Moment bounds for two spin-1 ions joined by two ligands at 90°

The cluster has eight orbitals and 12 electrons, with model parameters in eV:
- ions A and B: orbitals d₁ and d₂ at ε = −5.4; U = 5, J = 0.8
- ligands L and M: orbitals x and y at ε = −6; U = 4, J = 1.2
Each atom has Σ εᵢnᵢ + U Σ nᵢ↑nᵢ↓, plus Kanamori's (U − 5J/2)nᵢnⱼ − 2J Sᵢ·Sⱼ + J(c†ᵢ↑c†ᵢ↓cⱼ↓cⱼ↑ + h.c.) for each pair of its orbitals. The hopping −t Σσ (c†ᵢσ cⱼσ + h.c.) has t = 1.06 for A(d₁)–L(x), A(d₁)–L(y), B(d₁)–L(y), A(d₁)–M(x), A(d₁)–M(y) and B(d₁)–M(y); t = −1.06 for B(d₁)–L(x) and B(d₁)–M(x).

E(S) is this finite model's lowest energy with total spin S, measured from −40.4 eV, the rounded minimum without hopping. Do high-degree operators on single atoms or bilinears between atoms give the better lower bound?

Bounds are rounded outwards (lower ones down, upper ones up). Gaps and percentages come from the printed numbers, and those marked ≤ are rounded up.

Writing n(s) for n electrons with spin s, the interacting atoms have these lowest energies at and near their fillings:
- A and B: 1(1/2) at −5.4; 2(0) at −6.6; 2(1) at −8.2; 3(1/2) at −5.2
- L and M: 2(0) at −9.2; 2(1) at −11.6; 3(1/2) at −12; 4(0) at −12

Without hopping, a lowest state has 2(1) on A, 4(0) on L, 4(0) on M and 2(1) on B, at −8.2 − 12 − 12 − 8.2. With it, numerical eigenvectors give E(0) ≤ −2.15726, E(1) ≤ −2.16696 and E(2) ≤ −2.18549. For certified lower bounds we minimize ⟨H⟩ over symmetric moments that make ⟨X†Y⟩ positive semidefinite for X and Y in one list for the whole cluster, in a state annihilated by Σnᵢ − 12, by the total Sᶻ − S and S⁺, and by operators that lead to an impossible sector. The list always has 1, c, c† and the bilinears within each atom.

One route adds the bilinears between atoms, which gives the D, Q and G conditions. The other makes each interacting atom's density matrix positive, and adds the spin-½ parts of its cubic operators c†cc and quintic ones c†c†ccc, with adjoints, in which just one orbital, a hopping one, appears an odd number of times. For example, with A's orbitals numbered in order, the commutator of c₁↑ with that atom's energy is −5.4c₁↑ + 5n₁↓c₁↑ + 2.6n₂↑c₁↑ + 3.4n₂↓c₁↑ − 0.8S⁻₂c₁↓ + 0.8c†₁↓c₂↓c₂↑. Spin dressing adds Sᶻc↑ + S⁻c↓, with an ion's spin and another atom's hopping electron.

constraints | moments for each S | seconds | E(0) ≥ | E(1) ≥ | E(2) ≥ | gap/|E(1)|
atomic density matrices | 111, 225, 225 | 0.5 | −2.997 | −2.997 | −2.1940 | 38%
those + cubic | 283, 569, 569 | 2.4 | −2.581 | −2.475 | −2.18556 | 14%
those + cubic + quintic | 679, 1361, 1361 | 23 | −2.500 | −2.422 | −2.18556 | 12%
DQG | 289, 696, 696 | 3.6 | −2.1673 | −2.16701 | −2.18550 | ≤0.01%
DQG + atomic density matrices | 299, 713, 713 | 12 | −2.1673 | −2.16701 | −2.18550 | ≤0.01%
both routes | 811, 1737, 1737 | 79 | −2.1673 | −2.16701 | −2.18550 | ≤0.01%
both + spin dressing | 998, 2137, 2137 | 166 | −2.1598 | −2.16701 | −2.18550 | ≤0.01%

For the triplet, which hopping takes down to −2.17 eV, DQG ends within 0.05 meV, while the atomic route leaves 255.04 meV. The trial states put the triplet 18.53 meV above the quintet, and the table proves at least 18.48 meV. These are some uncertified optimal moments for S = 1, each rounded on its own, where a hop is Σσ (c†c + h.c.).

mean of | first row | with cubic | DQG | last row | trial state, symmetrized
electrons in A(d₁) | 1.000 | 1.134 | 1.204 | 1.204 | 1.204
electrons in A(d₂) | 1.499 | 1.158 | 1.000 | 1.000 | 1.000
electrons in L(x) | 1.750 | 1.854 | 1.898 | 1.898 | 1.898
electrons in L(y) | 1.750 | 1.854 | 1.898 | 1.898 | 1.898
electrons in B(d₁) | 1.000 | 1.134 | 1.204 | 1.204 | 1.204
electrons in B(d₂) | 1.499 | 1.158 | 1.000 | 1.000 | 1.000
spin squared on A | 1.376 | 1.629 | 1.745 | 1.745 | 1.745
spin squared on B | 1.376 | 1.629 | 1.745 | 1.745 | 1.745
hop A(d₁)–L(x) | 0.707 | 0.501 | 0.402 | 0.402 | 0.402
hop A(d₁)–L(y) | 0.707 | 0.501 | 0.402 | 0.402 | 0.402
hop L(x)–B(d₁) | −0.707 | −0.501 | −0.402 | −0.402 | −0.402
hop L(y)–B(d₁) | 0.707 | 0.501 | 0.402 | 0.402 | 0.402
spin product of A and B | −0.366 | −0.517 | −0.817 | −0.817 | −0.817

Scaling every hopping changes the comparison as follows, leaving out S = 2 (within 1 meV throughout).

S | factor | E(S) ≤ | with cubic | gap | DQG | gap
0 | 0.25 | −0.18113 | −0.1854 | 2.4% | −0.18130 | 0.094%
0 | 0.5 | −0.6669 | −0.7196 | 7.9% | −0.6687 | 0.27%
0 | 2 | −9.0095 | −9.117 | 1.2% | −9.0245 | 0.17%
0 | 4 | −25.1755 | −25.2397 | 0.26% | −25.1859 | 0.041%
1 | 0.25 | −0.18129 | −0.1841 | 1.6% | −0.18130 | ≤0.01%
1 | 0.5 | −0.66858 | −0.7037 | 5.3% | −0.66859 | ≤0.01%
1 | 2 | −7.5067 | −7.771 | 3.5% | −7.5122 | 0.073%
1 | 4 | −19.6974 | −19.845 | 0.75% | −19.7007 | 0.017%